Three proposed lower bounds for three attracting masses, 1, 5 and 9

In the 3D continuum (ħ = 1), three particles with masses 1, 5 and 9 have
H = p₁²/2 + p₂²/10 + p₃²/18 − 2/r₁₂ − 5/r₁₃ − 5/r₂₃.
E is the bottom of the spectrum at zero total momentum.
Test these claims.
(a) The local energy of exp(−5r₁₂/6 − 9r₁₃/4 − 225r₂₃/28) is at least its value for a large triangle, where the 1/r terms vanish and no cosine exceeds 1: E ≥ (−5/3 − 45/4 − 1125/28 − 15/2 − 75/14 − 225/28)/4.
(b) The local energy of exp(−5r₁₂/3 − 9r₁₃/2 − 225r₂₃/14) is −1115/21 − (15/2)·cos θ₁ − (75/14)·cos θ₂ − (225/28)·cos θ₃, with θᵢ the angle at i. A triangle's cosines sum to at most 3/2, at 60°, so E ≥ −1115/21 − (15/2 + 75/14 + 225/28)/2.
(c) With reduced masses 5/6, 0.9 and 45/14, no pair can lie below its own ground state, so E ≥ −5/3 − 45/4 − 1125/28.

Final and intermediate bounds are rounded outwards (lower ones down, upper ones up) unless marked otherwise, with their coefficients rounded in the safe direction. The gap comes from the printed bounds.

1. A trial state. Any state's mean energy bounds E from above. Put r₁₂ = x + y, r₁₃ = x + z, r₂₃ = y + z, with volume r₁₂r₁₃r₂₃ dx dy dz. For the weight exp(−αx − βy − γz), let Π = αβγ. In units of 1/Π³, the overlap (the integral of 1) is 2(α + β + γ)(αβ + αγ + βγ) − 4Π, and the integral of 1/r₁₂ is 2α²β² + (α + β + γ)Π. By parts, ψ = e^(−F) has ⟨p²⟩ = ⟨∇²F⟩/2. Take ψ = exp(−r₁₂/2 − r₁₃ − 7r₂₃/2).
ψ² has (α, β, γ) = (3, 8, 9), Π = 216 and overlap 2·20·123 − 4·216 = 4056. 1/r₁₂ gives 2·24² + 4320 = 5472, 1/r₁₃ gives 2·27² + 4320 = 5778 and 1/r₂₃ gives 2·72² + 4320 = 14688.
Then p₁² gives (1/2)·5472 + 5778 = 8514, p₂² gives (1/2)·5472 + (7/2)·14688 = 54144 and p₃² gives 5778 + (7/2)·14688 = 57186. The kinetic energy is (1/2)·8514 + 0.1·54144 + (1/18)·57186 = 12848.4 and the net attraction is 2·5472 + 5·5778 + 5·14688 = 113274.
Multiplying the exponents by λ gives ⟨H⟩ ≤ 3.1678λ² − 27.927λ. At λ ≈ 4.408, E ≤ −27.927²/(4·3.1678) ≤ −61.55.

2. A bound that holds. Each of these momenta is conjugate to its pair's separation, and is squared using p₁ + p₂ + p₃ = 0:
k₁₂ = 0.9p₁ − p₂/10, k₁₂² = 0.9p₁² + p₂²/10 − 0.09p₃²
k₁₃ = 0.95p₁ − p₃/20, k₁₃² = 0.95p₁² − 0.0475p₂² + p₃²/20
k₂₃ = 2p₂/3 − p₃/3, k₂₃² = −2p₁²/9 + 2p₂²/3 + p₃²/3
The kinetic energy is at least 0.169k₁₂² + 0.401k₁₃² + 0.152k₂₃², term by term:
p₁²: 0.9·0.169 + 0.95·0.401 − (2/9)·0.152 ≤ 1/2
p₂²: 0.1·0.169 − 0.0475·0.401 + (2/3)·0.152 ≤ 0.1
p₃²: −0.09·0.169 + 0.05·0.401 + (1/3)·0.152 ≤ 1/18
As ak² − g/r ≥ −g²/(4a), E ≥ −(4/0.169 + 25/0.401 + 25/0.152)/4 ≥ −62.63.

3. The claims.
(a) comes to −18.50 (rounded down), and is false: the trial state lies at least 43.05 below it. Those exponents are half the cusp values, so −1/r₁₂ − 5/(2r₁₃) − 5/(2r₂₃) is left over and the local energy has no lower bound.
(b) comes to −63.54 (rounded up). That's true, as E ≥ −62.63, but the argument fails. With unequal weights the equilateral triangle isn't the worst: the cosine terms reach ((225/28)·(15/2)/(75/14) + (225/28)·(75/14)/(15/2) + (15/2)·(75/14)/(225/28))/2 ≈ 10.99, not 10.45.
(c) comes to −53.10 (rounded down), and is false: the trial state lies at least 8.45 below it. At zero total momentum the pairs' kinetic energies add up to the total only with the weights (mᵢ + mⱼ)/15, which are 2/5, 2/3 and 14/15.

Result: −62.63 ≤ E ≤ −61.55. The gap is 1.8% of the trial state's total binding, 61.55.